Casimir inequalities for the spin-3/2 Heisenberg J₂–J₃ chain

Each site n ∈ ℤ has a spin Sₙ of length 3/2 (ħ = 1), and

H = Σₙ [4 Sₙ·Sₙ₊₂ + 3 Sₙ·Sₙ₊₃].

Bound the ground-state energy per site, e, in exact rationals by adding angular momenta.

Bounds are rounded outwards (lower ones down, upper ones up). The gap and percentages come from the printed bounds, and the one after “at most” is rounded up.

Averaged over n, let x = ⟨Sₙ·Sₙ₊₂⟩ and y = ⟨Sₙ·Sₙ₊₃⟩, so that e = 4x + 3y. A block here is two groups of spins, with one coupling inside each and one between them. The pairs in a group of total length A add up to [A(A + 1) − Σs(s + 1)]/2, and groups of lengths A ≥ B have a scalar product in [−B(A + 1), AB]. A block's lowest level is a linear inequality on the means, and a linear program combines these.

Single bonds give x ≥ −15/4 and y ≥ −15/4, so e ≥ −15 − 45/4 = −105/4 = −26.25.

Blocks of three spins:
- S₃·(S₁ + S₅) ≥ −3/2×(3 + 1), so x ≥ −3 (the last optimum had −15/4).
- S₄·(S₁ + S₂) ≥ −3/2×(3 + 1), so x + y ≥ −6 (was −15/2).
Then e = x + 3(x + y) ≥ −3 − 18 = −21. An optimal point is x = −3, y = −3.

Blocks of four spins:
- S₄·(S₁ + S₂ + S₆) ≥ −3/2×(9/2 + 1), so 2x + y ≥ −33/4 (was −9).
- S₄·(S₁ + S₂ + S₇) ≥ −3/2×(9/2 + 1), so x + 2y ≥ −33/4 (was −9).
Then e = (5/3)(2x + y) + (2/3)(x + 2y) ≥ −55/4 − 11/2 = −77/4 = −19.25. An optimal point is x = −11/4, y = −11/4.

Blocks of five spins:
- S₄·(S₁ + S₂ + S₆ + S₇) ≥ −3/2×(6 + 1), so x + y ≥ −21/4 (was −11/2).
Then e = 2(x + y) + (2x + y) ≥ −21/2 − 33/4 = −75/4 = −18.75. An optimal point is x = −3, y = −9/4. Such blocks of six gain nothing in x and y alone.

Bring in the uncoupled p = ⟨Sₙ·Sₙ₊₁⟩, which must cancel in the end:
- With S₃ + S₄ of length 0, 1, 2 or 3, 3 (S₁ + S₆)·(S₃ + S₄) + 4 S₃·S₄ is at least 0 − 15 = −15, −12 − 11 = −23, −24 − 3 = −27 or −36 + 9 = −27, so 3x + 3y + 2p ≥ −27/2.
- With S₁ + S₃ of length 0, 1, 2 or 3, −4 S₂·(S₁ + S₃) + 3 S₁·S₃ is at least 0 − 45/4 = −45/4, −6 − 33/4 = −57/4, −12 − 9/4 = −57/4 or −18 + 27/4 = −45/4, so 3x − 8p ≥ −57/4.
- With S₁ + S₃ of length 0, 1, 2 or 3, −2 S₂·(S₁ + S₃) + 3 S₁·S₃ is at least 0 − 45/4 = −45/4, −3 − 33/4 = −45/4, −6 − 9/4 = −33/4 or −9 + 27/4 = −9/4, so 3x − 4p ≥ −45/4.
Then e = (3x + 3y + 2p) + (1/6)(3x − 8p) + (1/6)(3x − 4p) ≥ −27/2 − 19/8 − 15/8 = −71/4 = −17.75. An optimal point is x = −11/4, y = −9/4, p = 3/4.

Bring in the uncoupled q = ⟨Sₙ·Sₙ₊₄⟩, r = ⟨Sₙ·Sₙ₊₅⟩ and t = ⟨Sₙ·Sₙ₊₆⟩, which must cancel in the end:
- With S₁ + S₂ + S₆ + S₇ of length 0, 1, 2, 3, 4, 5 or 6, 4 S₄·(S₁ + S₂ + S₆ + S₇) + S₁·S₂ + S₁·S₆ + S₁·S₇ + S₂·S₆ + S₂·S₇ + S₆·S₇ is at least −15/2, −33/2, −45/2, −51/2, −55/2, −57/2 or −57/2, so 8x + 8y + 2p + q + 2r + t ≥ −57/2.
- With S₁ + S₃ of length 0, 1, 2 or 3, −4 S₇·(S₁ + S₃) + 3 S₁·S₃ is at least 0 − 45/4 = −45/4, −6 − 33/4 = −57/4, −12 − 9/4 = −57/4 or −18 + 27/4 = −45/4, so 3x − 4q − 4t ≥ −57/4.
- With S₁ + S₃ of length 0, 1, 2 or 3, −2 S₇·(S₁ + S₃) + 3 S₁·S₃ is at least 0 − 45/4 = −45/4, −3 − 33/4 = −45/4, −6 − 9/4 = −33/4 or −9 + 27/4 = −9/4, so 3x − 2q − 2t ≥ −45/4.
- S₁·S₆ ≤ 3/2×3/2, so r ≤ 9/4.
Then e = (3/8)(8x + 8y + 2p + q + 2r + t) + (3/16)(3x − 4p) + (1/24)(3x − 4q − 4t) + (5/48)(3x − 2q − 2t) − (3/4)r ≥ −171/16 − 135/64 − 19/32 − 75/64 − 27/16 = −65/4 = −16.25. An optimal point is x = −11/4, y = −7/4, p = 3/4, q = 21/16, r = 9/4, t = 3/16.

All two-group blocks of up to six among seven consecutive spins, with 6 unknowns, stay at −65/4. The uncoupled p, q, r and t were picked with hindsight, by trying subsets of the means in this program's certificate.

From above, take products of blocks in which two groups at full length are coupled to their least total spin. The projection theorem gives the moments, and a bond between blocks has their product. Periods of 1, 2, 3, 4 and 6 sites were searched.
- Single spins, repeated every six sites: point S₁, S₂, S₆ up and S₃, S₄, S₅ down. Then x = (−4×9/4 + 2×9/4)/6 = −3/4 and y = −9/4, so e ≤ −39/4 = −9.75.
- Pairs: nothing lower was found.
- Up to four spins, repeated every four sites: couple S₁ + S₆ (spin 3) with S₃ + S₄ (spin 3) to a singlet, so that, for example, ⟨S₁·S₃⟩ = −3. Then x = (−2×3 + 2×0)/4 = −3/2 and y = (−2×3 + 2×0)/4 = −3/2, so e ≤ −21/2 = −10.5.

Numerically, weighted clusters of 6 spins certify e ≥ −16.636 (0.06 s), and a matrix-product state of bond dimension 32 certifies e ≤ −14.606 (1 s). The gap between the rational bounds −65/4 and −21/2 is 5.75, about 39% of |e| ≈ 14.606. By the numerical bounds, the rational lower bound's own error is at most 29% of that gap.

The matrix-product state has x = −2.148, y = −2.005, p = 0.701, q = 0.564, r = 1.966 and t = 0.670 (uncertified). Its excess over −65/4, which includes its own error, is the sum of each inequality's slack times its multiplier:

inequality | slack | multiplier | product
8x + 8y + 2p + q + 2r + t ≥ −57/2 | 1.844 | 3/8 | 0.692
3x − 4p ≥ −45/4 | 2.002 | 3/16 | 0.375
3x − 4q − 4t ≥ −57/4 | 2.870 | 1/24 | 0.120
3x − 2q − 2t ≥ −45/4 | 2.338 | 5/48 | 0.244
r ≤ 9/4 | 0.284 | 3/4 | 0.213

These products, from the rounded means, add up to 1.644.

With coupling J on the y bonds, e = 4x + Jy. Keep to coupled pairs. Other blocks then matter too:
- S₄·(S₁ + S₇) ≥ −3/2×(3 + 1), so y ≥ −3.

J | optimal x, y | e ≥
0 to 4 | −3, −9/4 | −12 − (9/4)J
4 to 16 | −9/4, −3 | −9 − 3J